Raising a lower bound with batches of operators: 6 electrons in 5 orbitals of borinic acid with its H3–B–O–H5 dihedral at 120°

Borinic acid (BH₃O, SMILES BO), turned about its B–O bond so that the dihedral H3–B–O–H5 is 120° (from 180°). Bond lengths in Å: B–O 1.33; B–H3 1.17. We keep 6 electrons in 5 delocalized RHF/def2-SVP orbitals, named by their main parts, and freeze the other 10. Filled in the mean field: 1 = σ(B–O), 2 = σ(B–H3) + p(O), 3 = σ(B–H3) − p(O). Empty: 4 = σ*(B–O) − σ*(B–H3), 5 = σ*(B–O) + σ*(B–H3).

Let a_p and b_p remove an up and a down electron from orbital p, and E_pq = a_p†a_q + b_p†b_q. Then H = Σ h_pq E_pq + ½ Σ (pq|rs) (E_pq E_rs − δ_qr E_ps) is defined by these rounded integrals, with h_pq = h_qp and (pq|rs) = (qp|rs) = (rs|pq). Any others are set to zero. That can drop small repulsion integrals, apart from their mean field, which we add to h. With that and the rounding, this H is only a model of the active space. Energies are in millihartree.
h11 = −3890, h22 = −2780, h33 = −2750, h44 = −2023, h55 = −1905, h12 = 91, h13 = 125, h14 = 293, h15 = 138, h23 = 326, h24 = −94, h25 = −123, h34 = 3, h35 = −200, h45 = −260
(11|11) = 861, (11|22) = 502, (11|33) = 527, (11|44) = 557, (11|55) = 473, (22|22) = 479, (22|33) = 475, (22|44) = 435, (22|55) = 473, (33|33) = 500, (33|44) = 426, (33|55) = 450, (44|44) = 500, (44|55) = 440, (55|55) = 560
(12|12) = 58, (13|13) = 49, (14|14) = 92, (15|15) = 52, (23|23) = 194, (24|24) = 42, (25|25) = 63, (34|34) = 26, (35|35) = 64, (45|45) = 63
(11|12) = −60, (11|13) = −53, (11|14) = −116, (11|15) = −65, (11|23) = −152, (11|24) = 26, (11|25) = 50, (11|35) = 78, (11|45) = 120, (22|14) = −34, (22|15) = −14, (22|24) = 22, (22|35) = 7, (33|13) = −24, (33|14) = −61, (33|15) = −37, (33|23) = −50, (33|24) = 26, (33|25) = −11, (33|35) = 23, (33|45) = 20, (44|12) = −33, (44|13) = −7, (44|14) = −21, (44|15) = −16, (44|23) = −22, (44|24) = −16, (44|25) = 34, (44|34) = −17, (44|35) = 35, (44|45) = 25, (55|12) = 33, (55|15) = 20, (55|23) = 88, (55|24) = 16, (55|34) = 16, (55|35) = −17, (55|45) = −26
(12|13) = −28, (12|14) = 21, (12|15) = 20, (12|23) = 47, (12|25) = −8, (12|34) = 16, (12|45) = −19, (13|14) = 19, (13|15) = 15, (13|23) = 31, (13|34) = −13, (13|35) = −22, (13|45) = −22, (14|15) = 58, (14|23) = 72, (14|24) = −29, (14|25) = 6, (14|35) = −20, (14|45) = −39, (15|23) = 50, (15|24) = −15, (15|25) = 22, (15|34) = −7, (15|45) = −18, (23|24) = −16, (23|25) = −21, (23|34) = 11, (23|35) = −64, (23|45) = −86, (24|25) = −21, (24|34) = 12, (24|35) = −22, (24|45) = 7, (25|34) = −25, (25|35) = 47, (25|45) = 27, (34|35) = −16, (35|45) = 42

E₀ is the lowest energy of this finite-basis H for N↑ = 3 up and N↓ = 3 down electrons. Write u_p = a_p†a_p and d_p = b_p†b_p for the occupations. ⟨H⟩ is linear in the moments, the expectation values of normal-ordered products, which make up the reduced density matrices (RDMs). As H is real, we can take the state to be real, so that a product and its adjoint have the same moment. We also average every state over exchanging up and down, so that ⟨d1⟩ = ⟨u1⟩ and so on. Minimizing ⟨H⟩ over all values of the moments that meet a chosen set of necessary conditions is a semidefinite program, and gives a lower bound (the variational 2-RDM method, or bootstrap).

The N-representability conditions that we impose are:
- Sum rules: ⟨(N↑ − 3)X⟩ = ⟨(N↓ − 3)X⟩ = 0, where X is 1, a_p†a_q or b_p†b_q.
- Box bounds: a product of occupations has a moment between 0 and 1, and any other moment is within ±0.5.
- ⟨A†A⟩ ≥ 0 for each single operator A that is a product of one or two creators or annihilators.
- The square O†O has ⟨O†O⟩ ≥ 0 for every real combination O of the operators in a chosen basis, so that their moment matrix ⟨A†B⟩ is positive semidefinite. It has a block for each way of changing N↑ and N↓, up to exchanging them: a†a (with b†b and 1), a†b, aa, ba, a†a†, a†b†, a and a†. Complete blocks give the P (pair), Q (hole pair) and G (particle–hole) conditions.

This H is small enough to diagonalize, so we do that first. To make a trial state, we take the main kets of the exact lowest state, and optimize and round their amplitudes. This trial state, which we don't normalize, gives an upper bound. In its kets, pq creates the singlet pair a_p†b_q† + a_q†b_p†, and pp creates a_p†b_p†.
ψ = 1000|11 22 33⟩ − 38|11 22 55⟩ − 35|22 33 44⟩ − 34|11 33 55⟩ + 30|11 23 55⟩ − 22|11 33 44⟩ − 22|22 33 45⟩ − 18|22 33 55⟩ − 16|11 23 45⟩ − 14|11 22 44⟩ + 13|11 33 45⟩ − 13|12 33 44⟩ + 11|11 22 45⟩ + 10|12 33 55⟩ + 7|11 23 44⟩ + 6|14 22 35⟩ + 6|15 24 33⟩ + 4|11 25 33⟩ − 4|13 22 45⟩ − 3|11 24 33⟩ + 3|14 22 33⟩ + 3|33 44 55⟩ − 2|11 24 35⟩ + 2|22 44 55⟩ − 2|23 44 55⟩ − |14 25 33⟩
Its energy is U ≈ −11606.172, and its correlation energy, counted from its first ket, is 20. The orbitals hold 1.99, 1.99, 1.99, 0.01 and 0.01 electrons, each rounded separately. By the gap we mean U minus the lower bound, and by a gain or loss a rise or fall of the lower bound. We also solve with complete blocks beforehand, and use that bound and E₀ to judge our progress and decide when to stop.

We start from the 109 operators that come nearest to annihilating ψ, and add 4 by a quick search that, after each solve, takes the candidate with the highest estimated gain per operator. That gives this basis:
Complete blocks: a†a†
Block a†a: all but the constant, u1, u2, u3, a4†a1, a4†a2, a4†a3, a5†a1, a5†a2, a5†a3, d1, d2, d3, b4†b1, b4†b2, b4†b3, b5†b1, b5†b2 and b5†b3
Block a†b: all but a4†b1, a4†b2, a4†b3, a5†b1, a5†b2 and a5†b3
Block aa: all but a2a1, a3a1 and a3a2
Block ba: all but b1a1, b2a1, b3a1, b1a2, b2a2, b3a2, b1a3, b2a3 and b3a3
Block a†b†: all but a5†b4†
Block a: a4, a5
Block a†: a1†, a2†, a3†
The bound is then −11618.68.

For a large molecule, one solve for each operator is too slow, so here we add batches of up to 7. A candidate is an operator or small group that would give its block a negative eigenvalue at the minimizer, and its square is that of the lowest eigenvector. In each round we shortlist up to 80 candidates, by cheap estimates that use ψ. Choices are made before rounding, and ties or very near ties are broken arbitrarily. Gains, losses and computed bounds follow from the rounded gaps, so a very small gain or loss shows as zero. Moments, matrix entries, weights and other diagnostics are each rounded from unrounded values, so they can disagree in the last digits, or show as zero when small. Numbers are computed in floating point unless they are called proved. Proved bounds are rounded outwards, and the windows between them come from the printed numbers, as do percentages. By the minimizer we mean the optimal moments, taken near their analytic centre if they aren't unique.

If a square averages to −v at the minimizer, forcing it up to zero should raise the bound by about kv²/2, where k is its stiffness. A new operator often gains more than that, since it allows other squares too. One extra solve gives the stiffness of every square: 1/k = gᵀ(∇²Φ)⁻¹g, where g is the gradient of that average with respect to the independent moments, and Φ = −μ Σ log det is the interior-point solver's barrier, summed over the blocks and scalar inequalities, at the central path's point with μ = gap/200.

Candidates can overlap, if they push the minimizer the same way. With C_ij = g_iᵀ(∇²Φ)⁻¹g_j, the overlap of two is C_ij/√(C_ii C_jj), and a batch's joint estimate is the maximum of w·v − wᵀCw/2 over weights w ≥ 0. We fill batches in several ways: by violation per operator, by estimate per operator, by whatever adds most to the joint estimate per operator, and by estimate within each of the two most promising blocks, if that gives a full batch that is new. We then solve again for each batch and keep the best. The gains of single candidates and pairs are shown only for comparison, and the pairs are mostly those with the lowest and highest overlaps.

The dual solution is a certificate: it writes ⟨H⟩ as the bound plus nonnegative terms, such as weighted squares. A term's slack is its value in ψ, so the slacks add up to the gap and show where the bound, or ψ, falls short. In a tight certificate, an operator's square can therefore have a large weight only if the operator nearly annihilates ψ. A certificate's split into squares isn't unique, so squares that we quote in different places can come from different splits.

Round 1. The gap is 12.51.
Slack in each block or other part of the certificate, leaving out any that rounds to zero: a†a 1.1, a†b 1.1, ba 0.5, a†a† 1.8, a†b† 8.0.
Terms with most slack, taking at most one from each block: the square of a1†b1† − 0.41 a3†b2† − 0.37 a2†b3† − 0.35 a2†b2† + … with weight 1119 has 5.8; the square of a1†a2† − 0.57 a1†a3† + 0.15 a2†a3† − 0.1 a3†a4† + … with weight 714 has 1.5.
The off-diagonal moments that lower the minimizer's energy most, relative to ψ, are ⟨a1†b1†b5a4⟩ = −0.06 (−0.02 in ψ; coefficient 232 in ⟨H⟩, counting every term with this moment), ⟨a1†a2†a5a4⟩ = −0.07 (−0.01 in ψ; coefficient 84 in ⟨H⟩) and ⟨a1†b2†b4a4⟩ = 0.036 (0.013 in ψ; coefficient −116 in ⟨H⟩).
The candidates in any of the batches:
add | lowest eigenvector of the enlarged matrix | eigenvalue −v | eigenvector's square in ψ | k | kv²/2 | gain
a4†a1 | 0.6 a2†a5 + 0.6 b1†b5 + 0.4 b1†b4 + 0.1 a4†a1 + … | −0.0056 | 0.0064 | 57000 | 0.89 | 2.39
a4†a1, b4†b2 | 0.7 b1†b5 + 0.5 a2†a5 − 0.2 b2†b4 + 0.2 b1†b4 + … | −0.011 | 0.011 | 21000 | 1.3 | 3.12
a4†a2 | 0.7 a1†a5 + 0.4 b1†b4 − 0.3 b2†b4 − 0.09 a4†a2 + … | −0.0038 | 0.0067 | 49000 | 0.35 | 0.64
a5†a1 | 0.6 a2†a4 − 0.6 b1†b4 − 0.3 b1†b5 − 0.1 a5†a1 + … | −0.0051 | 0.0071 | 52000 | 0.68 | 1.80
a5†a1, b5†b2 | 0.7 b1†b4 − 0.5 a2†a4 − 0.2 a3†a4 + 0.2 a2†a5 + … | −0.012 | 0.011 | 19000 | 1.4 | 2.58
a5†a2 | 0.7 a1†a4 + 0.4 b2†b5 − 0.3 b2†b4 + 0.1 a5†a2 + … | −0.0048 | 0.0069 | 42000 | 0.48 | 0.77
a5†a2, b5†b1 | 0.7 a1†a4 − 0.5 b2†b4 − 0.2 b3†b4 + 0.2 b2†b5 + … | −0.012 | 0.011 | 19000 | 1.4 | 2.58
b4†b1 | 0.6 b2†b5 + 0.6 a1†a5 + 0.4 a1†a4 + 0.1 b4†b1 + … | −0.0056 | 0.0064 | 57000 | 0.89 | 2.39
b5†b1 | 0.6 b2†b4 − 0.6 a1†a4 − 0.3 a1†a5 − 0.1 b5†b1 + … | −0.0051 | 0.0071 | 52000 | 0.68 | 1.80
b5†b2 | 0.7 b1†b4 + 0.4 a2†a5 − 0.3 a2†a4 + 0.1 b5†b2 + … | −0.0048 | 0.0069 | 42000 | 0.48 | 0.77
a4†b1, a5†b1 | 0.6 a1†b4 + 0.6 a1†b5 + 0.3 a4†b5 + 0.2 a5†b4 + … | −0.0042 | 0.0020 | 80000 | 0.71 | 2.81
a5†b3 | 0.7 a3†b5 − 0.4 a3†b4 − 0.3 a4†b5 − 0.03 a5†b3 + … | −0.00069 | 0.0012 | 130000 | 0.03 | 0.08
b1a1 | 0.5 b5a4 + 0.5 b4a5 + 0.4 b4a4 + 0.08 b1a1 + … | −0.0044 | 0.0021 | 54000 | 0.52 | 1.08
a5†b4† | 0.7 a1†b1† − 0.5 a2†b2† − 0.3 a2†b3† + 0.08 a5†b4† + … | −0.0068 | 0.0049 | 180000 | 4.2 | 4.13
Some pairs of them:
one | other | overlap | gain from both
a4†a1 | b4†b1 | 1.00 | 2.40
a5†a1 | b5†b1 | 1.00 | 1.80
a5†a1, b5†b2 | a5†a2, b5†b1 | 1.00 | 2.71
a5†b3 | b1a1 | −0.05 | 1.15
The batches:
filled by | candidates | sum of estimates | joint estimate | gain
most violated | a5†b4†; a5†a1, b5†b2; a5†a2, b5†b1; a4†a1, b4†b2 | 8.3 | 4.4 | 9.01
highest estimates | a5†b4†; a4†a1; b4†b1; a5†a1; b5†b1; b1a1; a5†a2 | 8.34 | 4.6 | 8.92
best joint estimate | a5†b4†; a4†a1; a5†a2; a4†b1, a5†b1; a5†b3; b1a1 | 6.83 | 4.6 | 7.12
block a†a only | a4†a1; b4†b1; a5†a1; b5†b1; a5†a2; b5†b2; a4†a2 | 4.45 | 1.1 | 7.24
We keep a4†a1, a5†a1, a5†a2, b4†b2, b5†b1, b5†b2 and a5†b4†. To see why b1†b4 and a4†a1 go together, note that b1†b4|22 33 44⟩ = a4†a1|11 22 33⟩. These kets have amplitudes −35 and 1000 in ψ, so they cancel in b1†b4 + 0.035 a4†a1. Its square averages to 0.00085 in ψ, against 0.0021 for b1†b4 alone.

Round 2. The gap is 3.50.
Slack by part: a†a 1.57, a†b 0.62, ba 0.11, a†a† 0.35, a†b† 0.85.
Terms with most slack: the square of b1†b4 + 0.84 b1†b5 − 0.33 b3†b5 + 0.28 b2†b3 + … with weight 487 has 0.8; the square of a1†b2† + a2†b1† − 0.87 a2†b2† − 0.59 a1†b1† + … with weight 210 has 0.40; the square of a1†b1 − 0.8 a2†b1 − 0.65 a1†b2 + 0.59 a2†b2 + … with weight 283 has 0.37.
Off the diagonal, the energy is lowered most by ⟨a1†b2†b4a4⟩ = 0.027 (0.013 in ψ; coefficient −116 in ⟨H⟩), ⟨a3†b3†b5a5⟩ = −0.048 (−0.038 in ψ; coefficient 128 in ⟨H⟩), ⟨d1a1†a4⟩ = 0.0052 (0.0029 in ψ; coefficient −464 in ⟨H⟩) and ⟨a1†b1†b5a4⟩ = −0.026 (−0.022 in ψ; coefficient 232 in ⟨H⟩).
The candidates in any of the batches:
add | eigenvector | −v | in ψ | k | kv²/2 | gain
a4†a2 | 0.6 b1†b4 − 0.5 b2†b4 + 0.4 b1†b5 − 0.05 a4†a2 + … | −0.0020 | 0.0014 | 270000 | 0.54 | 0.95
a4†a3 | 0.5 b3†b4 − 0.4 b1†b4 + 0.4 a1†a5 + 0.03 a4†a3 + … | −0.00070 | 0.0010 | 300000 | 0.07 | 0.19
a5†a3 | 0.6 b3†b5 − 0.4 a1†a4 + 0.4 a2†a4 + 0.06 a5†a3 + … | −0.0020 | 0.0016 | 95000 | 0.19 | 0.36
d3 | 0.5 b1†b4 + 0.5 b1†b5 − 0.3 b2†b4 − 0.015 d3 + … | −0.00019 | 0.0012 | 1400000 | 0.03 | 0.07
b4†b1 | 0.6 a1†a4 − 0.5 a2†a4 + 0.4 a1†a5 + 0.05 b4†b1 + … | −0.0021 | 0.0013 | 320000 | 0.71 | 1.07
b4†b3 | 0.5 a3†a4 + 0.5 b1†b5 − 0.3 b2†b5 + 0.03 b4†b3 + … | −0.00056 | 0.0012 | 280000 | 0.04 | 0.14
b5†b3 | 0.7 a3†a5 − 0.4 b1†b4 + 0.3 a2†a5 + 0.06 b5†b3 + … | −0.0025 | 0.0013 | 92000 | 0.29 | 0.57
a4†b1 | 0.5 a2†b4 − 0.4 a5†b4 − 0.3 a1†b4 + 0.04 a4†b1 + … | −0.00041 | 0.00051 | 94000 | 0.01 | 0.02
b1a1 | 0.4 b5a4 + 0.4 b4a5 + 0.3 b5a3 + 0.04 b1a1 + … | −0.00051 | 0.00070 | 110000 | 0.01 | 0.01
b2a1 | 0.5 b4a4 − 0.4 b4a2 − 0.4 b2a4 − 0.017 b2a1 + … | −0.00019 | 0.0010 | 280000 | 0.01 | 0.01
b1a2 | 0.5 b4a4 − 0.4 b2a4 − 0.4 b4a2 − 0.017 b1a2 + … | −0.00019 | 0.0010 | 280000 | 0.01 | 0.01
b2a2, b3a2, b2a3, b3a3 | 0.7 b5a5 + 0.4 b4a4 − 0.3 b5a4 − 0.3 b4a5 + … | −0.0037 | 0.00045 | 73000 | 0.50 | 0.67
b2a2, b3a2, b3a3 | 0.7 b5a5 + 0.4 b4a4 − 0.3 b2a5 − 0.2 b4a5 + … | −0.0026 | 0.0014 | 78000 | 0.26 | 0.31
Some pairs of them:
one | other | overlap | gain from both
a4†a2 | b4†b1 | 0.99 | 1.09
a4†a3 | b2a2, b3a2, b3a3 | 0.07 | 0.49
b1a1 | b2a2, b3a2, b3a3 | −0.17 | 0.42
b2a1 | b1a2 | 1.00 | 0.02
The batches:
filled by | candidates | sum of estimates | joint estimate | gain
most violated | b5†b3; b4†b1; a4†a2; a5†a3; b2a2, b3a2, b3a3 | 1.99 | 1.0 | 1.70
highest estimates | b4†b1; a4†a2; b5†b3; a5†a3; b2a2, b3a2, b3a3 | 1.99 | 1.0 | 1.70
best joint estimate | b4†b1; b2a2, b3a2, b2a3, b3a3; b1a1; a4†b1 | 1.23 | 1.3 | 1.86
block a†a only | b4†b1; a4†a2; b5†b3; a5†a3; a4†a3; b4†b3; d3 | 1.87 | 0.73 | 1.97
block ba only | b2a2, b3a2, b2a3, b3a3; b1a1; b2a1; b1a2 | 0.53 | 0.57 | 0.87
We keep a4†a2, a4†a3, a5†a3, d3, b4†b1, b4†b3 and b5†b3.

Round 3. The gap is 1.532.
Off the diagonal, the energy is lowered most by ⟨a1†b1†b5a4⟩ = −0.027 (−0.022 in ψ; coefficient 232 in ⟨H⟩), ⟨a1†b2†b4a4⟩ = 0.022 (0.013 in ψ; coefficient −116 in ⟨H⟩), ⟨a1†b1†b5a5⟩ = −0.025 (−0.018 in ψ; coefficient 104 in ⟨H⟩) and ⟨a1†b2†b5a5⟩ = −0.016 (−0.010 in ψ; coefficient 88 in ⟨H⟩).
The candidates in any of the batches:
add | eigenvector | −v | in ψ | k | kv²/2 | gain
1 | 0.4 d3 + 0.4 b3†b2 + 0.3 d5 − 0.4 + … | −0.00026 | 0.00039 | 1500000 | 0.051 | 0.105
u1 | 0.3 d3 − 0.3 u1 + 0.3 b3†b2 − 0.3 a5†a4 + … | −0.00060 | 0.00038 | 600000 | 0.11 | 0.195
d1 | 0.4 d3 − 0.4 d1 + 0.4 b3†b2 − 0.3 b5†b4 + … | −0.00064 | 0.00038 | 560000 | 0.11 | 0.201
a4†b1, a4†b2, a5†b1 | 0.7 a1†b4 + 0.5 a1†b5 − 0.4 a2†b4 + 0.2 a2†b5 + … | −0.0013 | 0.00074 | 89000 | 0.075 | 0.179
a4†b1, a5†b1, a5†b2, a5†b3 | 0.6 a1†b5 + 0.5 a1†b4 + 0.4 a2†b5 + 0.3 a3†b5 + … | −0.0025 | 0.0017 | 27000 | 0.084 | 0.145
b1a1 | 0.5 b4a4 + 0.4 b5a4 + 0.4 b4a5 + 0.05 b1a1 + … | −0.0010 | 0.00048 | 110000 | 0.055 | 0.063
b1a1, b2a2, b3a3 | 0.7 b4a4 + 0.6 b5a5 + 0.2 b5a4 + 0.2 b4a5 + … | −0.0021 | 0.00066 | 66000 | 0.15 | 0.242
Some pairs of them:
one | other | overlap | gain from both
1 | d1 | 0.81 | 0.304
u1 | d1 | 0.98 | 0.210
u1 | a4†b1, a5†b1, a5†b2, a5†b3 | −0.14 | 0.385
a4†b1, a4†b2, a5†b1 | b1a1, b2a2, b3a3 | −0.27 | 0.440
The batches:
filled by | candidates | sum of estimates | joint estimate | gain
most violated | b1a1; d1; a4†b1, a5†b1, a5†b2, a5†b3; u1 | 0.359 | 0.26 | 0.435
highest estimates | d1; u1; 1; b1a1; a4†b1, a4†b2, a5†b1 | 0.401 | 0.23 | 0.563
best joint estimate | d1; b1a1, b2a2, b3a3; a4†b1, a4†b2, a5†b1 | 0.335 | 0.34 | 0.613
We keep d1, a4†b1, a4†b2, a5†b1, b1a1, b2a2 and b3a3. Note that d3|11 22 33⟩ = d1|11 22 33⟩. So this ket of ψ is annihilated by d3 − d1. Its square averages to 0.006 in ψ, against 1.0 for d3 alone. The new certificate has d1 in the square of b3†b2 − 0.63 b3†b5 + 0.61 u5 + 0.53 d3 − 0.53 d1 + 0.46 b2†b3 + …, with weight 184, and its cross terms with d1 supply −286 of the coefficient −496 of ⟨u1a2†a3⟩ in ⟨H⟩.

Round 4. The gap is 0.919.
Terms with most slack: the square of b3†b2 − 0.67 b5†b4 − 0.54 d1 + 0.54 u5 + … with weight 128 has 0.21; the square of a1†a4† − 0.39 a2†a5† + 0.36 a1†a5† + 0.18 a1†a2† + … with weight 590 has 0.07; the square of a1†b4 − 0.66 a2†b4 + 0.53 a1†b5 + 0.33 a1†b1 + … with weight 250 has 0.06.
The candidates in any of the batches:
add | eigenvector | −v | in ψ | k | kv²/2 | gain
1 | 0.4 d1 + 0.3 b5†b4 − 0.3 a1†a4 − 0.5 + … | −0.000083 | 0.00020 | 10000000 | 0.034 | 0.065
u2 | 0.4 u2 − 0.4 d1 − 0.3 a5†a4 + 0.3 a2†a3 + … | −0.00019 | 0.00032 | 1400000 | 0.025 | 0.056
u3 | 0.3 a2†a4 + 0.3 b5†b4 + 0.3 a3†a5 − 0.2 u3 + … | −0.000017 | 0.00027 | 5600000 | 0.001 | 0.004
d2 | 0.3 b5†b4 + 0.3 d1 − 0.3 b2†b3 − 0.3 d2 + … | −0.00016 | 0.00030 | 2300000 | 0.029 | 0.065
a4†b3, a5†b2, a5†b3 | 0.5 a1†b4 + 0.4 a1†b5 + 0.4 a3†b5 + 0.4 a2†b5 + … | −0.0023 | 0.00055 | 72000 | 0.19 | 0.200
b3a2, b2a3 | 0.8 b5a5 + 0.6 b4a4 − 0.06 b5a4 − 0.06 b4a5 + … | −0.00086 | 0.000032 | 240000 | 0.089 | 0.071
Some pairs of them:
one | other | overlap | gain from both
1 | d2 | 0.97 | 0.065
u2 | d2 | 0.89 | 0.069
u2 | a4†b3, a5†b2, a5†b3 | 0.11 | 0.238
u3 | b3a2, b2a3 | −0.13 | 0.076
The batches:
filled by | candidates | sum of estimates | joint estimate | gain
most violated | a4†b3, a5†b2, a5†b3; b3a2, b2a3; u2; d2 | 0.333 | 0.26 | 0.322
highest estimates | a4†b3, a5†b2, a5†b3; b3a2, b2a3; 1; d2 | 0.342 | 0.27 | 0.317
best joint estimate | a4†b3, a5†b2, a5†b3; b3a2, b2a3; 1; u3 | 0.314 | 0.27 | 0.321
We keep u2, d2, a4†b3, a5†b2, a5†b3, b3a2 and b2a3. Note that u2|11 22 33⟩ = d1|11 22 33⟩. So this ket of ψ is annihilated by u2 − d1. Its square averages to 0.006 in ψ, against 1.0 for u2 alone.

With 28 operators added, the bound is −11606.769 and the gap is 0.597. We stop here, because little is left to gain in this way.

To judge what completing one block would gain, we can add up kv²/2 over the negative eigenvectors that it would have at the last minimizer:
block | lowest eigenvalue | Σ kv²/2 | gain
a†a | −0.0000010 | 0 | 0.000
aa | 0.0003 | 0 | 0.000
ba | −0.00038 | 0.013 | 0.014
Completing every block, which gives all of P, Q and G, would leave a gap of 0.583. Adding the T1 and T2 conditions as well, ⟨O†O + OO†⟩ ≥ 0 for every cubic O, would leave 0.087.

The sum-of-squares certificate for the conditions that we chose, rounded to rational numbers and verified in exact arithmetic, proves E₀ ≥ −11606.770. These are some of its main squares:
weight | operator | slack
481 | a1†a4 + 0.68 b1†b4 + 0.67 a1†a5 + 0.41 b1†b5 + … | 0.06
452 | a3†b3† + 0.81 a2†b2† + 0.28 a2†b3† + 0.28 a3†b2† + … | 0.02
395 | a1†b1† − 0.19 a2†b3† − 0.19 a3†b2† + 0.17 a2†b2† + … | 0.01
325 | a2†b3† + 0.99 a3†b2† − 0.17 a3†b5† − 0.15 a5†b3† + … | 0.01
256 | b1†b4 + 0.71 b1†b5 − 0.39 b2†b4 − 0.28 b3†b5 + … | 0.02
166 | b2†b5 − 0.53 b3†b2 − 0.53 u5 + 0.48 a2†a5 + … | 0.05
Since a1†a4 puts an electron into the nearly full σ(B–O), it nearly annihilates ψ, and its square averages to only 0.0021 there.

With the trial state, we have proved −11606.770 ≤ E₀ ≤ −11606.172, a window of 0.598, or 3.0% of ψ's correlation energy. Our earlier diagonalization gave E₀ ≈ −11606.260, so the lower bound is off by 0.510 and the upper by 0.088.